Handy–Bessis bounds for the well x⁶ + 0.5x⁵ − 2x² + 2x

A particle on the whole line has H = p² + V, with V = x⁶ + 0.5x⁵ − 2x² + 2x and ħ = 2m = 1. Bound the lowest level, E₀.

Bounds, including derived ones, are rounded outwards (lower ones down, upper ones up). Widths come from the printed numbers.

The lowest state has no node, so μₜ = ∫xᵗψ dx are the moments of a positive measure. For a test function h, (H − E)h = R with
  R = −h″ + (x⁶ + 0.5x⁵ − 2x² + 2x − E)h.
At E = E₀, ∫Rψ dx = 0. Taking h = xᵗ gives
  μₜ₊₆ + 0.5μₜ₊₅ − 2μₜ₊₂ + 2μₜ₊₁ − Eμₜ − t(t − 1)μₜ₋₂ = 0
With μ₀ = 1, in terms of E, μ₁, μ₂, μ₃, μ₄ and μ₅,
  μ₆ = E − 2μ₁ + 2μ₂ − 0.5μ₅
  μ₇ = −0.5E + μ₁ + Eμ₁ − 3μ₂ + 2μ₃ + 0.25μ₅
  μ₈ = 2 + 0.25E − 0.5μ₁ − 0.5Eμ₁ + 1.5μ₂ + Eμ₂ − 3μ₃ + 2μ₄ − 0.125μ₅
  μ₉ = (−16 − 2E + 100μ₁ + 4Eμ₁ − 12μ₂ − 8Eμ₂ + 24μ₃ + 16Eμ₃ − 48μ₄ + 33μ₅)/16

Their Hankel matrix must be positive. For instance,
  μ₄μ₆ − μ₅² = Eμ₄ − 2μ₁μ₄ + 2μ₂μ₄ − 0.5μ₄μ₅ − μ₅² ≥ 0
Where that fails, some h has R > 0, which the integral above forbids at E₀. At E = −1.5,
  h = x⁶ − 5x⁴ + 5x³ + 10x² − 4x + 14.5
  h″ = 30x⁴ − 60x² + 30x + 20
  R = x¹² + 0.5x¹¹ − 5x¹⁰ + 2.5x⁹ + 10.5x⁸ + 3x⁷ + 24x⁶ − 12.75x⁵ − 47.5x⁴ + 35.5x³ + 38x² − 7x + 1.75
R is positive, with minimum 0.80 at x ≈ −1.04. As h > 0 too, the local energy E + R/h exceeds E, and E₀ > −1.5 (Barta).
At E = 0,
  h = x⁸ + x⁷ − 9x⁶ + 30x⁴ − 29x³ − 15x² + 70x − 55
  h″ = 56x⁶ + 42x⁵ − 270x⁴ + 360x² − 174x − 30
  R = x¹⁴ + 1.5x¹³ − 8.5x¹² − 4.5x¹¹ + 28x¹⁰ − 14x⁹ − 9.5x⁸ + 44.5x⁷ − 136x⁶ + 48.5x⁵ + 242x⁴ − 170x³ − 110x² + 64x + 30
R is positive, with minimum 2.2 at x ≈ −0.448. Here h changes sign at x ≈ −1.83 and 1.18. Kept only where h < 0, so that hR < 0, the test function is a trial state of energy below E, so E₀ < 0.
The table has the best bounds found as more moments are used, each with an exactly checked h. Diagonalization guides the search for E. The interval's width is relative to the first excitation energy, E₁ − E₀ ≈ 3.39.

moments up to | matrix size | E₀ | width | seconds
x⁶ | 4 | ≥ −3.7 | — | 0.02
x⁸ | 5 | ≥ −3.7 | — | 0.03
x¹⁰ | 6 | ≥ −2.6 | — | 0.03
x¹² | 7 | [−1.3, 1.2] | 0.74 | 0.04
x¹⁴ | 8 | [−1.3, −0.19] | 0.33 | 0.05
x¹⁶ | 9 | [−0.90, −0.38] | 0.15 | 0.06
x²⁰ | 11 | [−0.67, −0.573] | 0.029 | 0.08
x²⁴ | 13 | [−0.6128, −0.596] | 0.0050 | 0.1
x²⁸ | 15 | [−0.6104, −0.6078] | 7.7×10⁻⁴ | 0.1
x³² | 17 | [−0.60896, −0.60857] | 1.2×10⁻⁴ | 0.2
x⁴⁰ | 21 | [−0.608737, −0.6087279] | 2.7×10⁻⁶ | 0.4

Any positive factor may multiply both the measure and the test function, which changes the recursion. With moments up to x²⁰, and factors scaled to the diagonalized state's size:

factor | E₀ | width
exp(−0.14x²) | [−0.643, −0.567] | 0.022
exp(−0.4x²) | [−0.622, −0.568] | 0.016
exp(−x²) | [−0.633, −0.601] | 0.0094
exp(−0.05x⁴) | [−0.619, −0.593] | 0.0077
exp(−0.13x⁴) | [−0.60892, −0.6070] | 5.7×10⁻⁴
exp(−0.3x⁴) | ≤ −0.6046 | —

With the factor exp(−0.13x⁴),
  R = −h″ + 1.04x³h′ + (0.7296x⁶ + 0.5x⁵ − 0.44x² + 2x − E)h
  0.7296μₜ₊₆ + 0.5μₜ₊₅ + 0.04(26t − 11)μₜ₊₂ + 2μₜ₊₁ − Eμₜ − t(t − 1)μₜ₋₂ = 0
At E = −0.64,
  h = x⁸ − 5x⁷ + 10x⁶ + 25x⁵ − 130x⁴ + 130x³ + 202x² − 715x + 656
  h′ = 8x⁷ − 35x⁶ + 60x⁵ + 125x⁴ − 520x³ + 390x² + 404x − 715
  h″ = 56x⁶ − 210x⁵ + 300x⁴ + 500x³ − 1560x² + 780x + 404
  R = 0.7296x¹⁴ − 3.148x¹³ + 4.796x¹² + 23.24x¹¹ − 74.468x¹⁰ − 2.352x⁹ + 261.0192x⁸ − 284.864x⁷ − 362.0824x⁶ + 642.4x⁵ + 208.08x⁴ − 441.8x³ − 29.36x² + 74.4x + 15.84
R is positive, with minimum 2.4 at x ≈ −0.264. Also h > 0, so E₀ > −0.64.
At E = −0.5,
  h = x⁸ + 3x⁷ − 20x⁶ − 10x⁵ + 210x⁴ − 250x³ − 270x² + 1130x − 1000
  h′ = 8x⁷ + 21x⁶ − 120x⁵ − 50x⁴ + 840x³ − 750x² − 540x + 1130
  h″ = 56x⁶ + 126x⁵ − 600x⁴ − 200x³ + 2520x² − 1500x − 540
  R = 0.7296x¹⁴ + 2.6888x¹³ − 13.092x¹² − 17.296x¹¹ + 156.096x¹⁰ − 54.88x⁹ − 431.492x⁸ + 603.348x⁷ + 530.6x⁶ − 881x⁵ − 237.8x⁴ + 213x³ + 45x² + 65x + 40
R is positive, with minimum 6.9 at x ≈ −0.513. Here h changes sign at x ≈ −2.02 and 1.37, so E₀ < −0.5.

moments up to | E₀ with this factor | width | seconds
x⁶ | ≥ −2.3 | — | 0.02
x⁸ | [−1.8, 2.1] | 1.2 | 0.02
x¹⁰ | [−1.5, −0.36] | 0.34 | 0.03
x¹² | [−0.71, −0.39] | 0.094 | 0.04
x¹⁴ | [−0.631, −0.54] | 0.027 | 0.04
x¹⁶ | [−0.630, −0.596] | 0.010 | 0.05
x²⁰ | [−0.60892, −0.6070] | 5.7×10⁻⁴ | 0.08
x²⁴ | [−0.60880, −0.608693] | 3.2×10⁻⁵ | 0.1
x²⁸ | [−0.6087346, −0.608723] | 3.4×10⁻⁶ | 0.1
x³² | [−0.60873070, −0.60873037] | 9.7×10⁻⁸ | 0.2

E₀ is concave in the coefficient of x⁶ in V, with slope ⟨x⁶⟩. The same method gives E₀ ≥ −0.658499 at 0.97 and E₀ ≥ −0.5617731 at 1.03. The chords to E₀ ≤ −0.60873037 at 1 put ⟨x⁶⟩ in [1.565, 1.659], and diagonalization gives 1.611.

Perturbation theory about the oscillator 4x², whose lowest state is exp(−x²), multiplies that state by 1 + h₁ + h₂ + …, with
  h₁ = (−1080x + 1215x² − 80x³ − 150x⁴ − 48x⁵ − 80x⁶)/1920
Its partial sums, of the terms as rounded, compare with the best bounds on E₀ as follows.

order | energy term | sum | (sum − nearer bound)/(E₁ − E₀)
0 and 1 | 47/64 ≈ 0.734 | 0.734 | 0.40
2 | −1317/2048 ≈ −0.643 | 0.091 | 0.21
3 | ≈ −0.213 | −0.122 | 0.14
4 | ≈ −1.742 | −1.864 | −0.37
5 | ≈ 15.454 | 13.590 | 4.2
6 | ≈ −236.867 | −223.277 | −66

Let E* be the lowest level for V = x⁶ + 0.5x⁵ − x² + 2x. With test functions exp(−0.13x⁴) h,
  R = −h″ + 1.04x³h′ + (0.7296x⁶ + 0.5x⁵ + 0.56x² + 2x − E)h
  0.7296μₜ₊₆ + 0.5μₜ₊₅ + 0.08(13t + 7)μₜ₊₂ + 2μₜ₊₁ − Eμₜ − t(t − 1)μₜ₋₂ = 0
  μ₆ = (1250E − 2500μ₁ − 700μ₂ − 625μ₅)/912
  μ₇ = (−781250E + 1562500μ₁ + 1140000Eμ₁ − 1842500μ₂ − 1824000μ₃ + 390625μ₅)/831744
At E = 0,
  h = x⁶ − 2x⁵ − 7.2x⁴ + 23x³ − 1.5x² − 67.6x + 75.7
  h′ = 6x⁵ − 10x⁴ − 28.8x³ + 69x² − 3x − 67.6
  h″ = 30x⁴ − 40x³ − 86.4x² + 138x − 3
  R = 0.7296x¹² − 0.9592x¹¹ − 6.25312x¹⁰ + 13.1808x⁹ + 17.2056x⁸ − 59.59096x⁷ − 16.55328x⁶ + 108.09x⁵ + 12.04x⁴ − 71.16x³ − 6.408x² + 13.4x + 3
R is positive, with minimum 0.15 at x ≈ −0.314. Also h > 0, so E* > 0.
At E = 0.2,
  h = x⁶ + 10x⁵ + 14x⁴ − 100x³ + 25x² + 265x − 260
  h′ = 6x⁵ + 50x⁴ + 56x³ − 300x² + 50x + 265
  h″ = 30x⁴ + 200x³ + 168x² − 600x + 50
  R = 0.7296x¹² + 7.796x¹¹ + 15.2144x¹⁰ − 65.96x⁹ − 24.96x⁸ + 265.444x⁷ + 28.684x⁶ − 472x⁵ − 166.8x⁴ + 294x³ + 211.4x² + 27x + 2
R is positive, with minimum 1.0 at x ≈ −0.0766. Here h changes sign at x ≈ −1.91 and 1.39, so E* < 0.2.
Moments up to x³² put E* in [0.0433453, 0.04334624], and E* − E₀ in [0.65207567, 0.65207694].